Zero-point isotope shift between ⁶Li⁷⁵As and ⁷Li⁷⁵As

The ³Σ⁻ state of ⁶Li⁷⁵As, not rotating and with electron spin ignored, is modelled in cm⁻¹ on the whole line by

H = −3.6633 d²/dx² + V, V = 14990y² + 600y⁴ − 300y⁵, y = 1 − e⁻ˣ < 1.

Here x = 1.1(r − 2.439) for a bond length r in Å, and the reduced mass 5.5681 u gives the kinetic coefficient K = 3.6633. V was fitted to CCSD(T)/def2-TZVPP energies from 2.04 to 3.08 Å (rms error 3 cm⁻¹ about its unrounded minimum) and made to keep a single well outside that range; the rounded numbers define H.

For ⁷Li⁷⁵As (reduced mass 6.4152 u) V is the same and K = 3.1796. With E(K) the lowest eigenvalue, bound Δ = E(3.6633) − E(3.1796), and the rms spread of r in ⁶Li⁷⁵As. All claims are about this model, not about experiment.

Bounds, including derived ones and any figure marked "at least", are rounded outwards (lower ones down, upper ones up). Percentages of Δ come from the printed bounds, and ⟨V⟩ is the printed upper bound less the kinetic energy.

Sturm's theorem gives V ≥ 15000y² − 0.05, a Morse curve, so at each K used below

E(K) ≥ √(15000K) − K/4 − 0.05.

This is 233.4472 for ⁶Li⁷⁵As and 217.5446 for ⁷Li⁷⁵As. The state exp(−px − be⁻ˣ) has kinetic energy Kp/2. For ⁶Li⁷⁵As, p = 63.5 and b = 64 give 116.309775 and ⟨V⟩ ≈ 117.219375, so E ≤ 233.529150, with energy variance 0.07636. For ⁷Li⁷⁵As, p = 68.2 and b = 68.7 give 108.424360 and ⟨V⟩ ≈ 109.192982, so E ≤ 217.617342, with energy variance 0.04901. From V ≥ 15000y² − 1, the next levels are at least 693.9 and 647. Temple's inequality subtracts 0.07636/460.37 and 0.04901/429.38, leaving the lower bounds 233.528983 and 217.617227.

Subtracting gives 15.82 ≤ Δ ≤ 15.99 with the Morse bound. But H is linear in K, so E(K) is concave, and the slope Δ/0.4837 lies between those of chords reaching a distance h further out on either side, to fictitious masses. Errors in E are then multiplied by 0.4837/h, while curvature costs more as h grows. With h = 0.1, the Morse formula gives E(3.7633) ≥ 236.6002 and E(3.0796) ≥ 214.1079, so

(236.6002 − 233.52915)/0.1 ≤ Δ/0.4837 ≤ (217.617342 − 214.1079)/0.1, or 14.8 ≤ Δ ≤ 17.0.

The table repeats this with three grades of bound on E, each also calculated at the fictitious masses. The last multiplies the trial state by a sextic in y (7 ms per mass), which gives [233.5290980, 233.5290981] and [217.6173078, 217.6173079] for the two real ones.

Δ from | Morse | Temple | Temple, 7 functions
subtraction | [15.82, 15.99] | [15.91164, 15.91193] | [15.9117901, 15.9117903]
h = 2 | [13.6, 20.6] | [13.6, 20.6] | [13.6, 20.6]
h = 0.5 | [14.7, 17.3] | [14.8, 17.3] | [14.8, 17.3]
h = 0.1 | [14.8, 17.0] | [15.2, 16.7] | [15.2, 16.7]
h = 0.03 | [14.0, 17.8] | [15.3, 16.6] | [15.3, 16.6]
h = 0.006 | [8, 23] | [15.3, 16.6] | [15.3, 16.6]

With the Morse bound, subtraction (1.1% of Δ) beats the best chords (14%, at h = 0.1). With Temple's, subtraction (0.0018% of Δ) beats the best chords (8.2%, at h = 0.03). With 7 functions, subtraction (1.3×10⁻⁶% of Δ) beats the best chords (8.2%, at h = 0.03). The table's best ends give 15.9117901 ≤ Δ ≤ 15.9117903 cm⁻¹. The harmonic rule √14990·(√3.6633 − √3.1796) = 16.0182 is too high by at least 0.10; less the Morse term 0.4837/4 it is 15.8973, too low by at least 0.014.

The slope dE/dK is ⟨−d²/dx²⟩. Chords to K = 3.6633 ± 0.004, with 11 functions, put it between 31.7554 and 31.7729, so Heisenberg's inequality gives Var x ≥ 1/(4·31.7729). In the other direction, the sum rule Σₙ(Eₙ − E₀)|x₀ₙ|² = 3.6633 gives Var x ≤ 3.6633/(E₁ − E₀). From V ≥ 15000y² − 1, E₂ ≥ 1148, and Lehmann's method with 10 functions proves E₁ − E₀ ≥ 461.77. Dividing by the scale 1.1 Å⁻¹, the rms spread of r in ⁶Li⁷⁵As lies in [8.063, 8.098] pm. A grid solution has 8.081 pm, with 0.79% of the sum rule beyond n = 1 (both uncertified). The harmonic value 8.0373 pm is too low by at least 0.025 pm.

Gaps and ratios use the printed bounds unless stated. Intermediate decimals and uncertified values are each rounded from full precision.